The order of the low levels of two electrons on charges 1, 3/2 and 1 (isosceles triangle with apex angle 120°, R = 2.5 bohr)

Two electrons move in the continuum around fixed point charges: X(1) and X(3) are each a distance R from X(2), at an angle of 120°, where R = 2.5. In atomic units Ĥ = h₁ + h₂ + 1/r₁₂, with h = −∇²/2 − 1/r_X(1) − (3/2)/r_X(2) − 1/r_X(3). Energies omit the Coulomb energy among the centres, 2·(3/2)/2.5 + 1/4.33 ≈ 1.431. The point group is C2v, with X(1) at (0, 2.17, −0.54), X(2) at (0, 0, 0.71) and X(3) at (0, −2.17, −0.54). Levels are numbered 1¹A₁, 2¹A₁, … in each sector. How much of their order can be proved?

Bounds are rounded outwards (lower ones down, upper ones up). Gaps come from the printed numbers.

The states of h below −0.313 are counted by the eigenvalues above 1 of its Birman–Schwinger kernel. Expanding that in 1518 Sturmians, with a bound on the rest, shows that eigenvalue number 29 is at most 0.975, so there are only 28: 12×a₁ + 7×b₂ + 6×b₁ + 3×a₂. Gaussian orbitals |i⟩ approximate those, and 2×b₁ + 3×a₁ + 2×b₂ + a₂ more allow for correlation. Bounds on their residuals prove h ≥ Σ eᵢ|i⟩⟨i| − 0.313(1 − P), where P projects on all 36. These are the main ones used below, with their radius about the centre of charge, their mean inverse distance from each kind of centre (which shows where they sit) and their e:

orbital | √⟨r²⟩ | ⟨1/r_X(1)⟩ | ⟨1/r_X(2)⟩ | e
1a₁ | 1.33 | 0.42 | 1.46 | −1.9436
1b₂ | 2.43 | 0.67 | 0.45 | −1.3048
2a₁ | 2.45 | 0.63 | 0.58 | −1.2248
1b₁ | 2.60 | 0.35 | 0.49 | −0.9149
3a₁ | 2.9 | 0.37 | 0.47 | −0.8591
4a₁ | 3.5 | 0.33 | 0.37 | −0.7064
2b₂ | 3.3 | 0.37 | 0.41 | −0.6939
1a₂ | 3.7 | 0.33 | 0.32 | −0.6303
5a₁ | 4.1 | 0.29 | 0.34 | −0.5800
3b₂ | 4.8 | 0.29 | 0.28 | −0.5764

Without repulsion a configuration has its bare energy, the sum of its e. A state with an electron outside P is only known to lie above −1.9436 − 0.313 = −2.2566, a ceiling on every bound from these orbitals. Bazley's projection restores part of the repulsion: by Cauchy–Schwarz, 1/r₁₂ is at least the operator that is (Q r₁₂ Q)⁻¹ on a set Q of configurations and 0 elsewhere, so that replacement lowers every level. Here Q holds all 1296 products, and the true Ĥ in the same space gives upper bounds (18 s). Each gap is relative to the level's distance below the one-electron ion at −1.942.

level | leading configuration (uncertified) | its bare energy | lower | upper | gap
1¹A₁ | (1a₁)² 82% | −1.9436 − 1.9436 = −3.8872 | −3.176 | −3.136 | 3.4%
1³B₂ | 1a₁ 1b₂ 97% | −1.9436 − 1.3048 = −3.2484 | −2.873 | −2.863 | 1.1%
1¹B₂ | 1a₁ 1b₂ 94% | −1.9436 − 1.3048 = −3.2484 | −2.817 | −2.799 | 2.1%
1³A₁ | 1a₁ 2a₁ 97% | −1.9436 − 1.2248 = −3.1684 | −2.792 | −2.781 | 1.3%
2¹A₁ | 1a₁ 2a₁ 74% | −1.9436 − 1.2248 = −3.1684 | −2.677 | −2.632 | 6.5%
1³B₁ | 1a₁ 1b₁ 91% | −1.9436 − 0.9149 = −2.8585 | −2.483 | −2.474 | 1.7%
1¹B₁ | 1a₁ 1b₁ 82% | −1.9436 − 0.9149 = −2.8585 | −2.448 | −2.434 | 2.8%
2³A₁ | 1a₁ 3a₁ 90% | −1.9436 − 0.8591 = −2.8027 | −2.447 | −2.438 | 1.8%
3¹A₁ | 1a₁ 3a₁ 74% | −1.9436 − 0.8591 = −2.8027 | −2.421 | −2.407 | 3.0%
3³A₁ | 1a₁ 4a₁ 84% | −1.9436 − 0.7064 = −2.6500 | −2.361 | −2.353 | 1.9%
4¹A₁ | 1a₁ 4a₁ 65% | −1.9436 − 0.7064 = −2.6500 | −2.355 | −2.345 | 2.5%
2³B₂ | 1a₁ 2b₂ 83% | −1.9436 − 0.6939 = −2.6375 | −2.321 | −2.312 | 2.4%
2¹B₂ | 1a₁ 2b₂ 65% | −1.9436 − 0.6939 = −2.6375 | −2.312 | −2.302 | 2.8%
1³A₂ | 1a₁ 1a₂ 88% | −1.9436 − 0.6303 = −2.5739 | −2.297 | −2.290 | 2.0%
1¹A₂ | 1a₁ 1a₂ 87% | −1.9436 − 0.6303 = −2.5739 | −2.296 | −2.289 | 2.0%
3³B₂ | 1a₁ 3b₂ 83% | −1.9436 − 0.5764 = −2.5200 | −2.295 | −2.287 | 2.3%
3¹B₂ | 1a₁ 3b₂ 61% | −1.9436 − 0.5764 = −2.5200 | −2.285 | −2.272 | 3.9%
4³A₁ | 1a₁ 5a₁ 55% | −1.9436 − 0.5800 = −2.5236 | −2.275 | −2.265 | 3.1%
5¹A₁ | (1b₂)² 42% | −1.3048 − 1.3048 = −2.6096 | −2.274 | −2.264 | 3.1%

The same calculation puts every other level at −2.257 or above, so exactly 10·1 + 9·3 = 37 states lie lower, counting each level's spin and spatial degeneracy. The proved order is 1¹A₁ < 1³B₂ < 1¹B₂ < 1³A₁ < 2¹A₁ < 1³B₁ < {1¹B₁, 2³A₁} < 3¹A₁ < {3³A₁, 4¹A₁} < {2³B₂, 2¹B₂} < {1³A₂, 1¹A₂, 3³B₂} < {3¹B₂, 4³A₁, 5¹A₁}, with overlapping enclosures in braces.

Separate Temple–Lehmann bounds with correlated Gaussians narrow 1¹A₁ to [−3.14233234, −3.14232310], 1³B₂ to [−2.86505075, −2.86504205] and 1¹B₂ to [−2.80334067, −2.80333087].

Where one configuration makes up at least half of both a triplet and a singlet of the same symmetry, the best of these enclosures test Hund's rule. The means are those of the pure configuration in each spin:

configuration | levels | ⟨r₁₂⟩ | ⟨1/r₁₂⟩ | singlet − triplet | lower level
1a₁ 1b₂ | 1³B₂, 1¹B₂ | 2.83, 2.48 | 0.402, 0.499 | [0.06170138, 0.06171988] | triplet
1a₁ 2a₁ | 1³A₁, 2¹A₁ | 2.81, 2.56 | 0.403, 0.558 | [0.104, 0.160] | triplet
1a₁ 1b₁ | 1³B₁, 1¹B₁ | 2.79, 2.53 | 0.421, 0.510 | [0.026, 0.049] | triplet
1a₁ 3a₁ | 2³A₁, 3¹A₁ | 2.94, 2.77 | 0.399, 0.478 | [0.017, 0.040] | triplet
1a₁ 4a₁ | 3³A₁, 4¹A₁ | 3.52, 3.49 | 0.328, 0.361 | [−0.002, 0.016] | undecided
1a₁ 2b₂ | 2³B₂, 2¹B₂ | 3.26, 3.17 | 0.366, 0.414 | [0.000, 0.019] | undecided
1a₁ 1a₂ | 1³A₂, 1¹A₂ | 3.70, 3.69 | 0.311, 0.322 | [−0.006, 0.008] | undecided
1a₁ 3b₂ | 3³B₂, 3¹B₂ | 4.64, 4.62 | 0.259, 0.284 | [0.002, 0.023] | triplet